A renormalized lower bound for the spin-1 XY chain with single-ion anisotropy and rhombic anisotropy

Each site n ∈ ℤ has a spin Sₙ of length 1 (ħ = 1), and

H = Σₙ [−SˣₙSˣₙ₊₁ − 0.5 SʸₙSʸₙ₊₁ + 0.25 (Sᶻₙ)² − [(Sˣₙ)² − (Sʸₙ)²]].

Bound the ground-state energy per site, e, by consistent marginals that a matrix-product tensor compresses.

Bounds are rounded outwards (lower ones down, upper ones up). Gaps come from the printed numbers.

Take the matrix-product state with A(+) = [[−17, −4], [4, 0]], A(0) = [[20, 0], [0, 3]] and A(−) = [[−17, 4], [−4, 0]]. On the entries 11, 12, 22 of a symmetric M, its transfer map M → ΣAMAᵀ is [[978, 0, 32], [0, 28, 0], [32, 0, 9]], with leading eigenvalue 979.06. Contracting with the fixed point [[0.968, 0], [0, 0.032]] (shown rounded) on both sides gives ⟨SˣₙSˣₙ₊₁⟩ = 0.96374, ⟨SʸₙSʸₙ₊₁⟩ = 0.02694, ⟨(Sᶻₙ)²⟩ = 0.59188 and ⟨(Sˣₙ)² − (Sʸₙ)²⟩ = 0.58757, so e ≤ −1.4168. Bond dimension χ = 16 gives e ≤ −1.417273. The best product state found has −1.410156, which puts the correlation energy at about 0.007117. Gaps to −1.417273, in brackets below, are fractions of that.

Minimizing the energy over density matrices of a window whose left and right marginals agree gives e ≥ −1.474 on 2 sites (797%), −1.4247 on 3 (104%), −1.4192 on 4 (27%) and −1.41776 on 5 (6.8%), the last in 1 s.

Beyond four sites, keep only ω = (1⊗W⊗1)ρ(1⊗W⊗1)ᵀ, of side 9χ², where W sends the inner spins to the product of their matrices: ++ → [[273, 68], [−68, −16]], +0 → [[−340, −12], [80, 0]], +− → [[305, −68], [−68, 16]], 0+ → [[−340, −80], [12, 0]], 00 → [[400, 0], [0, 9]], 0− → [[−340, 80], [−12, 0]], −+ → [[305, 68], [68, 16]], −0 → [[−340, 12], [−80, 0]], −− → [[273, −68], [68, −16]], and so on. If R and L multiply in one more spin's matrix on the right and on the left, the next length's ω′ ⪰ 0 has tr_right ω′ = (1⊗R)ω(1⊗R)ᵀ and tr_left ω′ = (L⊗1)ω(L⊗1)ᵀ. The state is also averaged over the rotation by π about z and the rotation by π about x, which the four-site ρ must respect. The true state meets all these conditions whatever the tensor, so each entry below is a lower bound on e. A column ends when it stalls, closes the gap or grows costly.

sites | side of ρ | the tensor above | a χ = 3 tensor with energy −1.417273
6 | 729 | −1.41816 (12%), 0.2 s | −1.41742 (2.1%), 1 s
8 | 6561 | −1.41816 (12%), 0.3 s | −1.417288 (0.21%), 3 s
12 | 3¹² | not run | −1.417275 (0.028%), 7 s

Compression leaves a gap of 0.000002 at best in this table, 244 times smaller than the 0.000487 of five full sites. A random χ = 2 tensor gives −1.417345 (1.0%) on 12 sites. Altogether −1.417275 ≤ e ≤ −1.417273. The lower bound comes from the table's entry for 12 sites and χ = 3, and the upper from the state with χ = 16, by separate certificates that are not printed.

uncertified mean | optimum on 12 sites, χ = 3 | a trial state of large χ
SˣₙSˣₙ₊₁ | 0.9634 | 0.9634
SʸₙSʸₙ₊₁ | 0.0276 | 0.0276
(Sᶻₙ)² | 0.5926 | 0.5926
(Sˣₙ)² − (Sʸₙ)² | 0.5882 | 0.5882